Moment hierarchy for a Kitaev-type model in a field on the honeycomb lattice, K = (1, 1, 1, 1), h = 0.2

Spins 1/2 with Pauli matrices σ = (X, Y, Z) sit on the infinite honeycomb lattice. Its 2D cell has six sites (A1, A2, B1, B2, C1, C2), and A2(1,0) is A2 shifted by (1,0) cells. Each cell's nine bonds form four symmetry classes:
class 1, K₁ = 1: x-bond A1–A2(1,0); y-bond A1–A2 (making chains)
class 2, K₂ = 1: x-bonds B1–C1(1,0), B2–C2(−1,0); y-bonds B1–C1, B2–C2 (making chains)
class 3, K₃ = 1: z-bonds A1–B1, A2–B2(0,1) (making dimers)
class 4, K₄ = 1: z-bond C1–C2 (making dimers)
H = Σ K σᵞᵢσᵞⱼ − h Σ (Xᵢ + Yᵢ + Zᵢ) counts each bond once, with h = 0.2. Here γ is the bond's own axis. Bound the ground-state energy per site, e.

Bounds and proved ranges are rounded outwards (lower ends down, upper ends up), and the levels in the term-by-term sum down. Gaps and percentages come from the printed numbers.

Let k₁, k₂, k₃, k₄ be the means of ⟨σᵞσᵞ⟩ over each class and m(A), m(B), m(C) those of ⟨X + Y + Z⟩ over each letter's sites. Then e = (1/3)k₁ + (2/3)k₂ + (1/3)k₃ + (1/6)k₄ − (1/15)m(A) − (1/15)m(B) − (1/15)m(C). A symmetry that permutes the bonds' axes permutes X, Y and Z with them, by a rotation that includes time reversal if the permutation is odd. One bond is diagonal in Bell states, with levels −1, −1, 1, 1. X + Y + Z is ±√3. Term by term, e ≥ −(3/2) × 1 − 0.3465 = −1.8465.

Any state bounds e from above. These repeat a unit along the given cell vectors, perhaps with commuting or disjoint gates on top, so that interval arithmetic can evaluate them on the infinite lattice.
optimized unit | repeated by | e ≤
six unentangled spins | (1,0) (0,1) | −0.53 + 10⁻⁶
six spins with 9 commuting gates exp(−iθSᶻSᶻ), one a bond, in local axes | (1,0) (0,1) | −0.7376
one 14-site and one 10-site cluster | (4,0) (1,−1) | −0.7549
one 12-site cluster joined by three 4-site gates | (2,0) (1,−1) | −0.7726

The matrix ⟨P†Q⟩ over any list of operators is positive semidefinite in every state. A ground state averaged over symmetries keeps its energy, so entries can be equated under translations and 4 point operations. Optimizing over the remaining entries, or moments, is a semidefinite program, whose dual certificate is verified in interval arithmetic. Lists are centred on A1, B1 and C1, with 1 included, and reach is the sum of an operator's sites' distances from the centre, in bonds. For example, with A1, A2(1,0), A2, B1 as sites 0 to 3, the matrix's real part includes
P \ Q | X₀ | X₁ | iY₀ | iY₀Z₃ | iZ₀Y₂
X₀ | 1 | k₁ | −⟨Z₀⟩ | −k₃ | k₁
X₁ | k₁ | 1 | 0 | 0 | 0
iY₀ | −⟨Z₀⟩ | 0 | 1 | ⟨Z₃⟩ | 0
iY₀Z₃ | −k₃ | 0 | ⟨Z₃⟩ | 1 | 0
iZ₀Y₂ | k₁ | 0 | 0 | 0 | 1

rung | operators added (how many at each centre) | moments | e ≥ | relative gap to −0.7726 | seconds
1 | X, Y, Z to reach 1 (12+12+12); H's own bond strings to reach 1 (3+3+3) | 108 | −0.8939 | 16% | <0.1
2 | X, Y, Z to reach 2 (30+30+30); H's own bond strings to reach 3 (9+9+9) | 417 | −0.8939 | 16% | 0.2
3 | other Pauli strings on bonds to reach 1 (24+24+24) | 1086 | −0.8845 | 14% | 1
4 | X, Y, Z to reach 3 (57+57+57); three-spin products to reach 2 (81+81+81) | 6982 | −0.8815 | 14% | 68
Three-spin products live on connected triples.

Starting from rung 3's −0.8845, each group of operators is either dropped or extended by one shell, and the extensions' gains were used to choose rung 4:
operators | e ≥ if dropped | next reach (how many) | moments | e ≥ if extended
X, Y, Z | −0.9688 | 3 (57+57+57) | 1962 | −0.8844
H's own bond strings | −0.8853 | 5 (21+21+21) | 1488 | −0.8845
other Pauli strings on bonds | −0.8939 | not run | – | –
three-spin products | absent | 2 (81+81+81) | 2821 | −0.8823
Dropping X, Y, Z costs most, 0.0843 or 75% of that rung's gap. Of the extensions that were run, that of three-spin products gains most, 0.0022 or 2.0% of that rung's gap.

Rung 4 raises the −1.8465 found by hand to −0.8815, with a separate certificate that isn't printed. So −0.8815 ≤ e ≤ −0.7726, which is 0.2426 to 0.3515 below the unentangled state's −0.53. Diagonalizing 12 sites with periods (2,0) (1,−1) gives an uncertified −0.8308. Minimizing and maximizing a mean under rung 3 and e ≤ −0.7726 bounds it too.
symmetry-averaged mean | rung 4, uncertified | best trial state | proved range
k₁ | −0.566 | −0.494 | −0.708 to −0.059
k₂ | −0.566 | −0.501 | −0.703 to −0.222
k₃ | −0.566 | −0.471 | not run
k₄ | −0.566 | −0.466 | not run
m(A) | 0.161 | 0.206 | not run
m(B) | 0.161 | 0.197 | not run
m(C) | 0.161 | 0.188 | −1.307 to 1.517

At other values of h, rung 3 and a state with commuting gates, its repeating unit and angles chosen afresh for each row, give these bounds, beside some of the rung's uncertified means:
h | e ≥ | e ≤ | relative gap | m(A) | m(B) | m(C)
0 | −0.8661 | −0.7204 | 20% | 0.00 | 0.00 | 0.00
0.4 | −0.9415 | −0.7917 | 19% | 0.39 | 0.39 | 0.39
0.6 | −1.0435 | −0.9061 | 15% | 0.64 | 0.64 | 0.64
1 | −1.4265 | −1.3506 | 5.6% | 1.27 | 1.27 | 1.27